Second-order bounds on the P–F spin correlation in PF₂

PF₂ lies in the yz plane, with z pointing from P along the bisector of its two equal bonds. It has P–F = 1.62 Å and ∠FPF = 99°. Ĥ is the Coulomb Hamiltonian of 19 electrons (14 more are frozen) in 12 orbitals: 5a₁² 3b₂² 6a₁² 4b₂² 7a₁² 2b₁² 1a₂² 5b₂² 8a₁² 3b₁¹ of Hartree–Fock (ROHF) in cc-pVDZ, and the 2 virtual combinations closest to the STO-3G space. Its rounded integrals define a finite-basis problem, not the continuum one. Energies are in Eh, with totals counted from E(ROHF) = −539.634 Eh. The spin-averaged Fock levels are 5a₁ −1.635 (87% on F), 3b₂ −1.605 (93% on F), 6a₁ −0.868 (59% on F), 4b₂ −0.733 (85% on F), 7a₁ −0.711 (90% on F), 2b₁ −0.703 (91% on F), 1a₂ −0.668 (100% on F), 5b₂ −0.644 (100% on F), 8a₁ −0.518 (67% on P), 3b₁ −0.154 (91% on P), 6b₂ 0.299 (79% on P) and 9a₁ 0.345 (71% on P). Percentages are uncertified weights of orbitals on sets of like atoms and, below, of vectors in excitations i → a of the ROHF determinant (only the largest are listed).

ψ is the lowest of 2106 ²B₁ states (in C₂v), and A is the P–F spin correlation, the scalar product of the valence spins on the two atoms, averaged over the 2 such bonds. Operators are projected on these states. Atomic orbitals are the valence STO-3G functions, projected on the active orbitals and Löwdin-orthogonalized. Enclose ⟨A⟩ in ψ with a width quadratic in the error of the trial states φ: configuration interaction truncated by excitation rank. A sharp floor under the second level may be used. Bounds are rounded outwards. Widths are taken from the printed bounds; other table entries, intermediate steps and diagnostics use unrounded values.

As exceptions, shares of the width and ratios quoted in the text come from the printed numbers. The bound s on the sine of φ's angle to ψ is rounded up.

On the ²B₁ states, verified factorizations give A₋ = −1.25 ≤ A ≤ A₊ = 0. The second ²B₁ level (84% 2b₁ → 3b₁), rounded down, is β = 0.329. A verified Cholesky factorization of Ĥ − β plus a rank-one term proves that only ψ lies below it (this step needs the whole matrix, and is not timed below). Let E and a be the means in φ, r = (Ĥ − E)φ, σ = ‖r‖ and f = (A − a)φ. By Temple and Eckart, the sine of φ's angle to ψ is at most s = σ/√(σ² + (β − E)²).

For x ⊥ φ, subtracting [Ĥ, |x⟩⟨φ| − |φ⟩⟨x|] from A leaves ⟨A⟩ unchanged since ψ is an eigenstate (the hypervirial theorem). In φ, the mean becomes a′ = a − 2⟨r, x⟩ and the spread ρ = ‖f − Kx‖, where K is Ĥ − E projected off φ. Splitting ψ along and across φ then puts ⟨A⟩ between a′ ∓ 2sρ + s²(A∓ − a′ ∓ 2σ‖x‖), and solving Kx ≈ f removes the term linear in s.

CISDT has E = −0.0468 and σ = 0.03924, so s = 0.03924/√(0.03924² + 0.3758²) ≈ 0.104. It has a = −0.3353, ‖f‖ = 0.3807 and ⟨r, f⟩ = 0.000855. On f, K has mean 1.3180 and root mean square 1.4776, so the best multiple is x = (1.3180/1.4776²) f = 0.604 f, with ρ = 0.3807×√(1 − (1.3180/1.4776)²) ≈ 0.172. With x minimizing ρ among m vectors f, Kf, …:
m | ms | ρ | ‖x‖ | a′ | 2sρ | lower | upper
0 | – | 0.381 | 0 | −0.3353 | 0.0791 | −0.43 | −0.25
1 | 33 | 0.172 | 0.230 | −0.3363 | 0.0357 | −0.383 | −0.296
2 | 68 | 0.0906 | 0.330 | −0.3363 | 0.0188 | −0.366 | −0.313
4 | 120 | 0.0298 | 0.401 | −0.3364 | 0.00619 | −0.353 | −0.326
8 | 170 | 0.00681 | 0.420 | −0.3364 | 0.00141 | −0.348 | −0.330
16 | 260 | 0.000309 | 0.422 | −0.3363 | 6.41×10⁻⁵ | −0.347 | −0.332
32 | 430 | 1.81×10⁻⁷ | 0.422 | −0.3363 | 3.76×10⁻⁸ | −0.347 | −0.332

At m = 16 the bounds are −0.3363 − 6.41×10⁻⁵ − 0.0108×(0.914 + 0.033) and −0.3363 + 6.41×10⁻⁵ + 0.0108×(0.336 + 0.033). The two terms in ρ are then 0.85% of the width, against 88% at m = 0. The last x is 32% 4b₂ → 6b₂, 15% 8a₁ → 9a₁ and 11% 6a₁ → 9a₁, and its largest contributions to a′ − a are −0.00017 (4b₂² 8a₁² → 6b₂² 9a₁²), −0.00011 (6a₁² 4b₂² → 6b₂² 9a₁²) and −6.5×10⁻⁵ (6a₁² 8a₁² → 6b₂² 9a₁²).

Diagonalization gives −0.33633, from which these errors are counted. Each row uses the first m within 15% of its best width, and the last column divides its width by 0.0547, the distance from ROHF's −0.2816 to the uncertified true −0.3363 (A₋ or A₊ marks a bound no better than that):
φ | dimension | σ | s | error of a | of the last a′ | width at m = 0 | m used | lower | upper | relative width
ROHF | 1 | 0.281 | 0.649 | 0.055 | −0.0034 | 1.2 | 4 | −0.87 | −0.05 | 15
CIS | 16 | 0.279 | 0.645 | 0.050 | −0.0033 | 1.2 | 4 | −0.86 | −0.06 | 15
CISD | 167 | 0.0794 | 0.208 | 0.0013 | 5.0×10⁻⁵ | 0.38 | 8 | −0.383 | −0.315 | 1.2
CISDT | 738 | 0.0392 | 0.104 | 0.0011 | −7.1×10⁻⁶ | 0.18 | 16 | −0.347 | −0.332 | 0.27
CISDTQ | 1651 | 0.00738 | 0.0197 | 1.7×10⁻⁵ | −1.7×10⁻⁷ | 0.031 | 16 | −0.33670 | −0.33618 | 0.0095

From CIS to CISDTQ, s falls 33-fold, the plain width 39-fold and the corrected one 1500-fold. The ROHF value, −0.281643, is first excluded by CISD, and CISDTQ proves that correlation in this space lowers ⟨A⟩ by 0.05453 to 0.05506. ⟨A⟩ is negative, as ROHF is the first to prove.

Changing ∠FPF from 99°, with new orbitals, CISDTQ gives:
∠FPF | ROHF | range | s | m | ρ | a′ | lower | upper
90° | −0.28 | [−1.25, 0] | 0.020 | 16 | 0.00031 | −0.33517 | −0.33555 | −0.33502
120° | −0.283 | [−1.25, 0] | 0.022 | 16 | 0.00038 | −0.33873 | −0.33916 | −0.33855
140° | −0.276 | [−1.25, 0] | 0.030 | 16 | 0.00079 | −0.3315 | −0.3324 | −0.3311
160° | −0.255 | [−1.25, 0] | 0.043 | 16 | 0.0017 | −0.3049 | −0.3068 | −0.3042

So ⟨A⟩ is lower at 120° than at any other value shown.